18 + 1 unequal charges on the sphere S² with the Coulomb repulsion 1/r

19 classical particles lie on the unit sphere in ℝ³: 18 of kind A with charge q = 1 and 1 of kind B with charge q = 6. A pair at chord distance r has the energy qq′ times 1/r. Enclose the lowest total energy E₀.

Bounds are rounded outwards (lower ones down, upper ones up). Unless stated otherwise, gaps come from the printed bounds, and shares of the gap are rounded so that they add up.

With t = x·y = 1 − r²/2, two unit charges have f(t) = 1/(2 − 2t)^(1/2). The zonal polynomials of S² are P₁ = t, P₂ = (3t² − 1)/2, P₃ = (5t³ − 3t)/2, P₄ = (35t⁴ − 30t² + 3)/8, … By the addition theorem, Σ_ij z_i z_j P_k(t_ij) ≥ 0 for any weights z.

First take z = q. Then any h = Σ c_k P_k ≤ f with c₁, c₂, … ≥ 0 gives E₀ ≥ [576c₀ − 54h(1)]/2, as Σq = 24 and Σq² = 54. That is the Delsarte–Yudin problem for M = 32/3 ≈ 10.667 equal particles. If their low multipoles vanished, a particle's partners would have Σ t^j = M⟨t^j⟩ − 1, with the uniform average ⟨t^j⟩, that is −1, 2.5556, −1, 1.1333, −1, … The best h of degree m touches f at the nodes t of their Gauss or Radau rule, with weights w, and proves 27 Σ w f. The table uses the unrounded t and w.
m | t (w) | f(t) | lower bound
1 | −3/29 (9.67) | 0.6731 | 175.6
2 | −1 (2.32), 7/39 (7.35) | 0.5000, 0.7806 | 186.1
3 | −0.656 (4.39), 0.356 (5.28) | 0.5495, 0.8810 | 190.66
4 | −1 (0.74), −0.508 (4.18), 0.394 (4.74) | 0.5000, 0.5758, 0.9081 | 191.31

A single h touches f at the same t for all pairs, whatever their charges. Instead give pairs of the kinds a and b their own h_ab = c_ab + Σ G_k[a, b] P_k ≤ f. If the matrices G_k are positive semidefinite, each multipole term T_k = ½ Σ_ij q_i q_j G_k[a_i, a_j] P_k(t_ij) is nonnegative, and E is a constant plus Σ_pairs qq′(f − h_ab) + Σ T_k. A certificate of degree 4, checked in interval arithmetic, is
h_AA = 0.84909 + 0.5885 P₁ + 0.3607 P₂ + 0.1931 P₃ + 0.0718 P₄
h_AB = 0.78716 + 0.4148 P₁ + 0.1588 P₂ + 0.0331 P₃ − 0.0043 P₄
The lone B has no pair of its own, and G_k[B, B] = 0.2924, 0.07, 0.0057, 0.0003. The G_k pass an exact positivity test, with determinants 1.8×10⁻⁵, 3.2×10⁻⁵, 5.1×10⁻⁶, 3.1×10⁻⁶. The constant is qq′c_ab for each pair, less ½q² Σ_k G_k[a, a] for each particle:
E₀ ≥ 153 × 0.84909 + 108 × 0.78716 − 9 × 1.2141 − 18 × 0.3684 = 197.36595.

Semidefinite programs give the best certificates. The middle columns are the dual optimum's nearest shell with at least 0.05 partners, as t (partners), and are uncertified.
degree | A around A | A around B | lower bound | seconds
1 | 0.002 (17) | −0.24 (18) | 176.8 | 0.09
2 | 0.32 (12.99) | −0.041 (14.04) | 188.5 | 0.1
4 | 0.612 (7.14) | 0.129 (10.38) | 197.38 | 0.1
5 | 0.667 (5.68) | 0.217 (8.42) | 198.822 | 0.1
7 | 0.695 (4.88) | 0.265 (7.28) | 199.353 | 0.2
12 | 0.697 (4.8) | 0.264 (7.29) | 199.371 | 0.3
20 | 0.697 (4.79) | 0.265 (7.25) | 199.374 | 0.7

The best of 800 numerical descents (point group Cs) has its nearest pairs in these ranges (up to four in a row).
pairs | t (partners) | energy of all such pairs
A around A | 0.75 to 0.62 (4.56), 0.55 to 0.46 (0.44), 0.38 (0.22), 0.27 to 0.25 (0.56) | 126.60963
A around B | 0.3 to 0.25 (7), −0.31 to −0.41 (7), −0.86 to −0.87 (4) | 72.87545
So 199.374 ≤ E₀ ≤ 199.486. Relative to the correlation energy (the 61.51 saved over random positions), the gap is 13% with a single h of degree 4, and with matrices 37% at degree 1, 18% at 2, 3.4% at 4, 1.1% at 5, 0.22% at 7, 0.19% at 12 and 0.18% at 20.

From unrounded values, the last gap comes from f − h on AA pairs (51%), T₁₀ (12%), T₇ (10%), T₅ (9%) and other terms, each no larger (18% in all). In the degree-20 certificate, the top eigenvectors of G₁, G₂, …, times the charges, weight a B 4.05, 2.4, 0.79, −0.53, −1.19, −1.19 times as much as an A, against the charge ratio 6.